The best shape of cluster for the Hubbard model on the martini lattice at n = 1

Spin-½ electrons move on an infinite two-dimensional lattice with sites A, B, C and D in each cell. Each cell's bonds, with the far end's cell offset in brackets, are of two types:
  α (spokes): A–B, C–A(1,0), D–A(0,1)
  β (triangles): B–C, B–D, C–D
Each site has three bonds.

  H = −Σ_bonds t T_ij + Σ_sites U d_i,

with T_ij = Σ_σ (c†_iσ c_jσ + h.c.), n_i = n_i↑ + n_i↓ and d_i = n_i↑ n_i↓. Here t = 1 and U = 8. There is n = 1 electron per site, and e is the ground-state energy per site.

Which of these clusters of five sites gives the highest lower bound on e? Sites are named by position, so B10 is site B of cell (1,0).
  (a) A01 B01 C01 D10 A11
  (b) B01 C01 D10 A11 B11
  (c) B01 C01 B10 D10 A11
  (d) B00 C00 D00 A01 B01
  (e) A00 B00 C00 D00 A01

Bounds are rounded outwards (lower ones down, upper ones up). Gaps come from the printed numbers.

Averaging a ground state over the lattice's symmetries keeps its energy and gives equivalent terms equal means. The equivalent sites are B ~ C ~ D. So if a cluster operator h has the same total coefficient, for each type of term, as one cell of H − μ Σ n_i, then 4e − 4μ = ⟨h⟩, which is at least the lowest level λ of h over all sectors of particle number and Sᶻ. Each bound has its own best μ, and a cluster's means refer to a mixture of the lowest states of h with the right density. A cell has three α bonds and three β bonds, so with the sites numbered as listed, equal weights are:
cluster | bonds | shape | weight of a bond (α, β) | of a site (A, B)
(a) | α 12 35 45, β 23 | path | 1, 3 | 1/2, 1
(b) | α 24 34 45, β 12 | tree | 1, 3 | 1, 3/4
(c) | α 25 45, β 12 34 | path | 3/2, 3/2 | 1, 3/4
(d) | α 34 45, β 12 13 23 | triangle, two dangling sites | 3/2, 1 | 1, 3/4
(e) | α 12 45, β 23 24 34 | triangle, two dangling sites | 3/2, 1 | 1/2, 1

Upper bounds come from trial states. Uncorrelated sites, filled at random so as to minimize just the on-site terms, have energy 0. A Hartree–Fock state in a tripled cell (local spins up to 0.46, hardly any net spin) gives e ≤ −0.3207. Separate strips holding 17/18 of the bonds, in matrix-product states of bond dimension 120, give e ≤ −0.3696. A gap is the distance from a lower bound to −0.3696, relative to the energy 0.3696 gained over the uncorrelated sites.

Each bound is at its best μ. N lists the particle numbers in one optimal mixture, with uncertified probabilities.
cluster | equal weights | optimized weights | gap | N | seconds
(a) | −1.0362 | −0.8049 | 118% | 4 (0.06), 5 (0.88), 6 (0.06) | 0.2
(b) | −1.1608 | −0.8348 | 126% | 5 | 0.3
(c) | −0.8665 | −0.8209 | 122% | 5 | 0.2
(d) | −0.6500 | −0.5512 | 49% | 5 (0.999), others (0.001) | 0.3
(e) | −0.7392 | −0.6393 | 73% | 4 (0.03), 5 (0.93), 6 (0.04) | 0.2

Cluster (d) is best either way. Here a cluster with more bonds always gives the better optimized bound. Reweighting helps (b) most, by 0.3260.

The weights of (b), at μ = 4, round to
  h = −2.3 T_24 − 0.7(T_34 + T_45)/2 − 3 T_12 + 8 d_4 + 3.35 d_1 + 20.49 d_2 + 0.16(d_3 + d_5)/2 − 4 n_4 − 1.67 n_1 − 10.25 n_2 − 0.08(n_3 + n_5)/2.
With 0, 1, 2, … electrons the lowest levels are about 0.00, −11.82, −17.10, −19.10, −19.315, −19.339, −19.315, −19.10, −17.09, −11.81, 0.00. The proved minimum gives e ≥ [−19.3391 + 4 × 4]/4 ≥ −0.8348.

The weights of (e), at μ = 3.89, round to
  h = −3(T_12 + T_45)/2 − 1.46(T_23 + T_34)/2 − 1.54 T_24 + 8(d_1 + d_5)/2 + 24.06(d_2 + d_4)/2 − 0.06 d_3 − 3.89(n_1 + n_5)/2 − 11.67(n_2 + n_4)/2.
The levels are about 0.00, −7.89, −13.73, −16.10, −18.116, −18.117, −18.117, −15.83, −13.32, −7.23, 0.88. The proved minimum gives e ≥ [−18.1172 + 3.89 × 4]/4 = −0.6393.

For (d), at μ = 3.78, h is the sum over rows of the coefficient times the average of the operators.
operators | equal share | mean at equal shares (uncertified) | optimized coefficient, rounded
T_ij on α bonds, total −3:
  T_34 | 1/2 | 0.97 | −2.15
  T_45 | 1/2 | 0.99 | −0.85
T_ij on β bonds, total −3:
  T_12 | 1/3 | 1.11 | −0.48
  T_13, T_23 | 2/3 | 0.31 | −2.52
d_i on B, C and D, total 24:
  d_1, d_2 | 1/2 | 0.04 | 4.06
  d_3 | 1/4 | 0.08 | 19.21
  d_5 | 1/4 | 0.06 | 0.73
n_i on B, C and D, total −11.34:
  n_1, n_2 | 1/2 | 0.98 | −1.76
  n_3 | 1/4 | 1.03 | −9.36
  n_5 | 1/4 | 1.01 | −0.22
The terms that leave no choice add 8 d_4 − 3.78 n_4.
The levels are about 0.00, −10.41, −15.09, −16.60, −17.328, −17.327, −16.76, −15.75, −14.15, −9.10, 1.76. The proved minimum gives e ≥ [−17.3284 + 3.78 × 4]/4 = −0.5521. A separate certificate, not shown, has less rounded coefficients, and its own minimum over all particle numbers gives −0.5512. Equal weights let ⟨T_12⟩ exceed ⟨T_13⟩ by 0.80, and the optimum brings both to about 0.53.

The gap 0.1816 of (d) splits among the terms of H by the difference of their uncertified means:
term | coefficient per site | mean in the bound | in the best trial state | part of the gap
T_ij on α bonds | −0.75 | 0.887 | 0.505 | 0.287
T_ij on β bonds | −0.75 | 0.526 | 0.429 | 0.073
d_i on A | 2 | 0.078 | 0.046 | −0.064
d_i on B, C and D | 6 | 0.059 | 0.040 | −0.114

Two shapes can share H, each adding its own λ. Pairing (d) with (b) gives −0.5251, and pairing it with (a), (c) or (e) gains nothing at this precision.

Result: −0.5251 ≤ e ≤ −0.3696, a gap of 42%. The lower bound comes from pairing (d) with (b), by a separate certificate that is not shown. The best mean-field energy found, −0.3207, is too high by 0.0489 to 0.2044.

With U set to zero, the optimized bounds become (a) −2.0491, (b) −2.0908, (c) −2.0491, (d) −1.7240 and (e) −1.8301, so the lead is unchanged.